Rydberg blockade on a king's graph with vacancies (13 atoms), at detuning Δ = 4

13 atoms sit on a square grid of spacing 1 (dots are empty):
  1  2  3  4
  5  6  .  7
  .  8  9  .
 10 11 12 13
A radius of 1.6 blockades 25 pairs. No such pair may be doubly excited. In units of half the Rabi frequency, H = −Σ σˣᵢ − Δk on the allowed configurations, where k counts excited atoms and Δ = 4. Bound the lowest energy E₀.

Bounds, including those on Hψ/ψ, ⟨k⟩ and the cliques' levels, are rounded outwards (lower ones down, upper ones up). Widths come from the printed bounds.

Keeping the blockade only inside the cliques {1,2,5,6}, {3,4,7}, {8,10,11}, {9,12,13} enlarges the space, which can only lower the energy. Each clique is then a superatom whose drive grows as √size, with lowest level −(4 + √(16 + 4×4))/2 > −4.829 and −(4 + √(16 + 4×3))/2 > −4.646, so E₀ ≥ −4.829 − 3×4.646 = −18.767.

Off-diagonal elements are ≤ 0, so E₀ ≥ min Hψ/ψ for any ψ > 0 (Barta). The N(k) configurations with k excitations leave at most F(k) atoms free to be excited. Take ψ = 1.2ᵏ. Then Hψ/ψ (last column) is lowest for an excited set that leaves the most free:
k | N | such a set | its free atoms | F | −k/1.2 − 4k − 1.2F ≥
0 | 1 | {} | {1…13} | 13 | −15.6
1 | 13 | {4} | {1,2,5,6,8…13} | 10 | −16.84
2 | 53 | {4,10} | {1,2,5,6,9,12,13} | 7 | −18.07
3 | 81 | {4,10,12} | {1,2,5,6} | 4 | −19.3
4 | 40 | {1,3,8,13} | {} | 0 | −19.34
So this ψ gives E₀ ≥ −19.34. From above, ψ = 2.1ᵏ weights the rows by N×4.41ᵏ ≈ 1, 57.3, 1031, 6947, 15,129. The unrounded weights give ⟨k⟩ ≥ 3.603, so E₀ ≤ −(4 + 2/2.1)⟨k⟩ ≤ −17.84.

Now let ψ be any function of k. Barta gives E₀ ≥ −19.18 if every ratio r(k) = ψ(k+1)/ψ(k) has F(k)r(k) ≤ 19.18 − 4k − k/r(k−1). Rounding each down:
  r(0) = 19.18/13 → 1.475
  r(1) = (19.18 − 4 − 1/1.475)/10 → 1.45
  r(2) = (19.18 − 8 − 2/1.45)/7 → 1.4
  r(3) = (19.18 − 12 − 3/1.4)/4 → 1.259
and finally 19.18 − 16 − 4/1.259 ≈ 0.0029 ≥ 0. This is a tridiagonal eigenproblem with squared off-diagonals (k+1)F(k) = 13, 20, 21, 16. Rayleigh's upper bound replaces F(k) by its mean (k+1)N(k+1)/N(k), giving 13, 2²×53/13 ≈ 16.3, 3²×81/53 ≈ 13.8, 4²×40/81 ≈ 7.90.

Or each excited atom brings its own factor:
atoms | neighbours | factor | true occupation ≈
4 | 4: {3,7} | 1.55 | 0.45
10 | 10: {8,11} | 1.92 | 0.66
13 | 13: {9,12} | 1.92 | 0.67
1 | 1: {2,5,6} | 1.21 | 0.33
7 | 7: {3,4,9} | 1.55 | 0.32
2 | 2: {1,3,5,6} | 1.21 | 0.18
3 | 3: {2,4,6,7} | 1.55 | 0.12
5 | 5: {1,2,6,8} | 1.21 | 0.23
11 | 11: {8,9,10,12} | 1.36 | 0.19
12 | 12: {8,9,11,13} | 1.36 | 0.19
6 | 6: {1,2,3,5,8,9} | 1.21 | 0.12
8 | 8: {5,6,9,10,11,12} | 1.36 | 0.06
9 | 9: {6,7,8,11,12,13} | 1.36 | 0.05
Of the 188 configurations, none is worse than the first of these three:
  none excited, all free: −4×1.21 − 3×1.55 − 4×1.36 − 2×1.92 ≥ −18.770
  {4} excited, {1,2,5,6,8…13} free: −4 − 1/1.55 − 4×1.21 − 4×1.36 − 2×1.92 ≥ −18.766
  {1} excited, {3,4,7…13} free: −4 − 1/1.21 − 3×1.55 − 4×1.36 − 2×1.92 ≥ −18.757
So E₀ ≥ −18.770, against −19.34 with one factor.

Barta's and Rayleigh's bounds, each optimized separately, with parameters counted after symmetry and widths relative to the 2.2236 that driving provably gains below −16:
  ψ(k), from the two tridiagonal eigenvalues (4 parameters): [−19.1780, −17.8554], 59%
  a factor per excited atom (13 parameters): [−18.7332, −18.1603], 26%
  × a function of k (16 parameters): [−18.7247, −18.1610], 25%
  × a factor per free atom (25 parameters): [−18.3309, −18.2201], 5.0%
  × pair factors at distance 2 in the blockade graph (48 parameters): [−18.2944, −18.2208], 3.3%
  eigenvector (all 188 configurations): [−18.2237, −18.2236]

Eigenvectors also give E₀ ≥ −17.3378 at Δ = 3.75 and −19.1192 at 4.25. By concavity in Δ, the ground state's ⟨k⟩ lies between 4(18.2236 − 17.3378) = 3.5432 and 4(19.1192 − 18.2236) = 3.5824. So a measurement finds one of the 40 maximum independent sets with probability ≥ ⟨k⟩ − 3 ≥ 0.5432 (numerically 0.63).